Temple's inequality for a cosine potential between two walls

(a) A particle on 0 < θ < π, with ψ = 0 at both ends, has H = −d²/dθ² + V with V = (1/2) cos θ (ħ²/2m = 1). E₀ is its lowest energy. Enclose E₀ from the mean and variance of H in simple states, with a proved bound on the next level.
(b) As in (a), with V = cos θ.
(c) As in (a), with V = 2 cos θ.

Bounds are rounded outwards (lower ones down, upper ones up), and energy variances are rounded up. Gaps and percentages come from the rounded numbers as printed.

(a) Writing ψ = f(θ) sin θ turns H into −∇² + V on f, where ∇²f = f″ + 2f′ cot θ, with weight sin²θ, and V gains the constant 1. With c = cos θ ∈ [−1, 1] and the constant 1 included, V = c/2 + 1.

Let E₁ be the next level. Without V, level n is n(n + 2). Since
  V − 1/2 = c/2 + 1/2 = (1/2)(c + 1) ≥ 0
min–max gives E₁ ≥ 3 + 1/2 = 7/2.

If E₁ ≥ ρ, then (H − E₀)(H − ρ) ≥ 0, so a state of mean energy η < ρ and variance σ² gives Temple's bounds η − σ²/(ρ − η) ≤ E₀ ≤ η. Take ρ = 7/2.

For f = 1 − c/6, (H − 1)f = −c²/12. Averaging over the normalized measure, ⟨cⁿ⁺²⟩/⟨cⁿ⟩ = (n + 1)/(n + 4) and odd moments vanish, so ⟨c²⟩ = 1/4 and ⟨c⁴⟩ = 1/8. Then
  ‖f‖² = ⟨c²/36 − c/3 + 1⟩ = 1/144 + 1 = 145/144
  (f, (H − 1)f) = ⟨c³/72 − c²/12⟩ = −1/48
  ‖(H − 1)f‖² = ⟨c⁴/144⟩ = 1/1152
so η = 1 + (−1/48)/(145/144) = 142/145 and σ² = (1/1152)/(145/144) − (3/145)² = 73/168200. Thus E₀ ≥ 142/145 − (73/168200)/(7/2 − 142/145) = 2863/2924 > 0.979138.

For f = 1 − c/6 + c²/60, (H − 1)f = c³/120 + c²/20 − 1/30. With ⟨c⁶⟩ = 5/64 as well,
  ‖f‖² = ⟨c⁴/3600 − c³/180 + 11c²/180 − c/3 + 1⟩ = 1/28800 + 11/720 + 1 = 3249/3200
  (f, (H − 1)f) = ⟨c⁵/7200 − c⁴/1800 + 89c²/1800 + c/180 − 1/30⟩ = −1/14400 + 89/7200 − 1/30 = −101/4800
  ‖(H − 1)f‖² = ⟨c⁶/14400 + c⁵/1200 + c⁴/400 − c³/1800 − c²/300 + 1/900⟩ = 1/184320 + 1/3200 − 1/1200 + 1/900 = 61/102400
so η = 1 + (−101/4800)/(3249/3200) = 9545/9747 and σ² = (61/102400)/(3249/3200) − (202/9747)² < 0.000158. Thus E₀ ≥ 9545/9747 − 0.000158/(7/2 − 9545/9747) > 0.979212.

So 0.979212 ≤ E₀ ≤ 0.979276, a gap of 0.0043% of the zero-point energy (1.48). Numerically (uncertified) E₀ ≈ 0.9792562. On the same scale the lower bounds 0.979138 and 0.979212 miss it by 0.0080% and 0.0030%, and the upper bounds 0.979311 and 0.979276 by 0.0037% and 0.0013%. With the numerical E₁ ≈ 4.008 for ρ, the last state would give about 0.9792235 (uncertified).

(b) With c = cos θ ∈ [−1, 1] and the constant 1 included, V = c + 1.

Without V, level n is n(n + 2). Since
  V = c + 1 ≥ 0
min–max gives E₁ ≥ 3.

Take ρ = 3.

For f = 1 − c/3, (H − 1)f = −c²/3. Averaging over the normalized measure, ⟨cⁿ⁺²⟩/⟨cⁿ⟩ = (n + 1)/(n + 4) and odd moments vanish, so ⟨c²⟩ = 1/4 and ⟨c⁴⟩ = 1/8. Then
  ‖f‖² = ⟨c²/9 − 2c/3 + 1⟩ = 1/36 + 1 = 37/36
  (f, (H − 1)f) = ⟨c³/9 − c²/3⟩ = −1/12
  ‖(H − 1)f‖² = ⟨c⁴/9⟩ = 1/72
so η = 1 + (−1/12)/(37/36) = 34/37 and σ² = (1/72)/(37/36) − (3/37)² = 19/2738. Thus E₀ ≥ 34/37 − (19/2738)/(3 − 34/37) = 141/154 > 0.9155844.

For f = 1 − c/3 + c²/24, (H − 1)f = c³/24 − 1/12. With ⟨c⁶⟩ = 5/64 as well,
  ‖f‖² = ⟨c⁴/576 − c³/36 + 7c²/36 − 2c/3 + 1⟩ = 1/4608 + 7/144 + 1 = 537/512
  (f, (H − 1)f) = ⟨c⁵/576 − c⁴/72 + c³/24 − c²/288 + c/36 − 1/12⟩ = −1/576 − 1/1152 − 1/12 = −11/128
  ‖(H − 1)f‖² = ⟨c⁶/576 − c³/144 + 1/144⟩ = 5/36864 + 1/144 = 29/4096
so η = 1 + (−11/128)/(537/512) = 493/537 and σ² = (29/4096)/(537/512) − (44/537)² < 0.0000369. Thus E₀ ≥ 493/537 − 0.0000369/(3 − 493/537) > 0.9180455.

So 0.9180455 ≤ E₀ ≤ 0.9180634, a gap of 0.00093% of the zero-point energy (1.92). Numerically (uncertified) E₀ ≈ 0.91805818. On the same scale the lower bounds 0.9155844 and 0.9180455 miss it by 0.13% and 0.00066%, and the upper bounds 0.9189190 and 0.9180634 by 0.045% and 0.00027%. With the numerical E₁ ≈ 4.032 for ρ, the last state would give about 0.91805146 (uncertified).

(c) With c = cos θ ∈ [−1, 1] and the constant 1 included, V = 2c + 1.

Without V, level n is n(n + 2). Since
  V + 1 = 2c + 2 = 2(c + 1) ≥ 0
min–max gives E₁ ≥ 3 − 1 = 2.

Take ρ = 2.

For f = 1 − c/2, (H − 1)f = c/2 − c². Averaging over the normalized measure, ⟨cⁿ⁺²⟩/⟨cⁿ⟩ = (n + 1)/(n + 4) and odd moments vanish, so ⟨c²⟩ = 1/4 and ⟨c⁴⟩ = 1/8. Then
  ‖f‖² = ⟨c²/4 − c + 1⟩ = 1/16 + 1 = 17/16
  (f, (H − 1)f) = ⟨c³/2 − 5c²/4 + c/2⟩ = −5/16
  ‖(H − 1)f‖² = ⟨c⁴ − c³ + c²/4⟩ = 1/8 + 1/16 = 3/16
so η = 1 + (−5/16)/(17/16) = 12/17 and σ² = (3/16)/(17/16) − (5/17)² = 26/289. Thus E₀ ≥ 12/17 − (26/289)/(2 − 12/17) = 7/11 > 0.63636.

For f = 1 − 16c/25 + 4c²/25, (H − 1)f = 8c³/25 + 2c/25 − 8/25. With ⟨c⁶⟩ = 5/64 as well,
  ‖f‖² = ⟨16c⁴/625 − 128c³/625 + 456c²/625 − 32c/25 + 1⟩ = 2/625 + 114/625 + 1 = 741/625
  (f, (H − 1)f) = ⟨32c⁵/625 − 128c⁴/625 + 208c³/625 − 64c²/625 + 178c/625 − 8/25⟩ = −16/625 − 16/625 − 8/25 = −232/625
  ‖(H − 1)f‖² = ⟨64c⁶/625 + 32c⁴/625 − 128c³/625 + 4c²/625 − 32c/625 + 64/625⟩ = 1/125 + 4/625 + 1/625 + 64/625 = 74/625
so η = 1 + (−232/625)/(741/625) = 509/741 and σ² = (74/625)/(741/625) − (232/741)² < 0.00184. Thus E₀ ≥ 509/741 − 0.00184/(2 − 509/741) > 0.68550.

So 0.68550 ≤ E₀ ≤ 0.68691, a gap of 0.052% of the zero-point energy (2.69). Numerically (uncertified) E₀ ≈ 0.686720. On the same scale the lower bounds 0.63636 and 0.68550 miss it by 1.9% and 0.045%, and the upper bounds 0.70589 and 0.68691 by 0.71% and 0.0071%. With the numerical E₁ ≈ 4.113 for ρ, the last state would give about 0.686373 (uncertified).